Two electrons in an elliptic quantum dot in a magnetic field

Two electrons in a trap with frequencies 1 and 2, and a magnetic field of cyclotron frequency 1, have the relative Hamiltonian H = p² + ¼[1.25x² + 4.25y²] − 0.5L + λ/r on ℝ², in oscillator units, with λ = 9 and L the angular momentum. E₁ ≤ E₂ ≤ … are its singlet levels that are even under inversion.

Bounds, including ρ, are rounded outwards (lower ones down, upper ones up), and the starting bound on E₁₁ is lowered by a further 0.001. Gaps come from the printed numbers.

At λ = 0 the modes have frequencies ½[√(3² + 1²) ∓ √(1² + 1²)], so the levels 0.87403(i + ½) + 2.28825(j + ½), with i + j even, begin with 1.5811 at (0, 0), 3.3292 at (2, 0), 4.7434 at (1, 1), 5.0773 at (4, 0), 6.1576 at (0, 2), 6.4915 at (3, 1), 6.8253 at (6, 0), 7.9057 at (2, 2), 8.2395 at (5, 1), 8.5734 at (8, 0) and 9.3199 at (1, 3). The tangent 9/r ≥ 13.5/2.64 − 4.5r²/2.64³ takes 0.97827 off each squared trap frequency, leaving modes 0.1277 and 2.0068. So E₁ ≥ 6.180 from 5.1136 + 0.5 × 0.1277 + 0.5 × 2.0068 and E₂ ≥ 6.436 from 5.1136 + 2.5 × 0.1277 + 0.5 × 2.0068.

Trial functions are rᵏ exp(ilθ) exp(−0.375r²), with θ the angle from the x axis and |l| ≤ k ≤ D, where the two lowest powers of l = 0 enter only as 1 + λr to keep ⟨H²⟩ finite. H sends rᵏ to (l² − k²)rᵏ⁻² + λrᵏ⁻¹ + (1.5k + 1.5 − 0.5l)rᵏ + (0.5 − 0.75 cos²θ)rᵏ⁺², and between l = −2, 0 and 2, cos²θ has diagonal 1/2, 1/2, 1/2 and couplings 1/4 and 1/4.

Levels rise with λ, and if Eₙ₊₁ ≥ ρ, a state with mean η < ρ and variance σ² proves Eₙ ≥ η − σ²/(ρ − η). So start from E₁₁ ≥ 9.318, and raise λ while the Ritz value of E₁₀ (D = 28) stays under that.
λ | Ritz values just below η | η − σ²/(ρ − η) | from here on
1.75 | 7.46, 7.80, 8.75, 9.05 | 9.2257 − (1.1×10⁻⁶)/(9.318 − 9.2257) | E₁₀ ≥ 9.225
2 | 7.34, 7.56, 7.97, 8.87 | 9.1479 − (4.3×10⁻⁷)/(9.225 − 9.1479) | E₉ ≥ 9.147
2.5 | 6.51, 7.58, 7.75, 8.30 | 9.0974 − (2.3×10⁻⁹)/(9.147 − 9.0974) | E₈ ≥ 9.097
3.75 | 6.75, 7.19, 8.14, 8.26 | 9.0339 − (2.6×10⁻⁸)/(9.097 − 9.0339) | E₇ ≥ 9.033
5.25 | 6.58, 7.42, 7.94, 8.73 | 8.92203 − (3.75×10⁻⁸)/(9.033 − 8.92203) | E₆ ≥ 8.922
5.5 | 5.52, 6.70, 7.53, 8.06 | 8.8273 − (5.7×10⁻⁸)/(8.922 − 8.8273) | E₅ ≥ 8.827
7 | 6.16, 7.40, 8.19 | 8.7466 − (6.7×10⁻⁹)/(8.827 − 8.7466) | E₄ ≥ 8.746
8.25 | 6.67, 7.92 | 8.7133 − (5.9×10⁻⁹)/(8.746 − 8.7133) | E₃ ≥ 8.713

At λ = 9, take ρ = 8.713. On the lowest two Ritz vectors, each negative eigenvalue μ of H − ρ against (H − ρ)² gives one of Lehmann's lower bounds ρ + 1/μ, from E₂ down. E₁'s gap is relative to its Coulomb shift 5.38.
D | functions | E₂ | E₁ | σ² for E₁ | gap | time
4 | 12 | [6.95, 8.84] | ≤ 7.182 | 0.68 | – | 10 ms
6 | 24 | [7.13, 8.48] | [5.81, 7.01] | 0.19 | 22% | 10 ms
8 | 40 | [7.61, 8.31] | [6.910, 6.966] | 0.047 | 1.0% | 20 ms
12 | 84 | [8.169, 8.222] | [6.95642, 6.95727] | 0.0014 | 0.016% | 60 ms
16 | 144 | [8.2168, 8.2185] | [6.957093, 6.957107] | 2.2×10⁻⁵ | 0.00026% | 80 ms
24 | 312 | [8.21838179, 8.21838211] | [6.957104715, 6.957104717] | 2.0×10⁻⁹ | 3.7×10⁻⁸% | 0.24 s
Neither 3.3292 nor 6.436 could have served as Temple's ρ for E₁. E₁'s trial state has weights 0.0023, 0.0385, 0.2883, 0.4344, 0.1854, 0.0428, 0.0070, 0.0009, 0.0001 in l = −4, −2, 0, 2, 4, 6, 8, 10, 12, and under 0.0001 in each other l.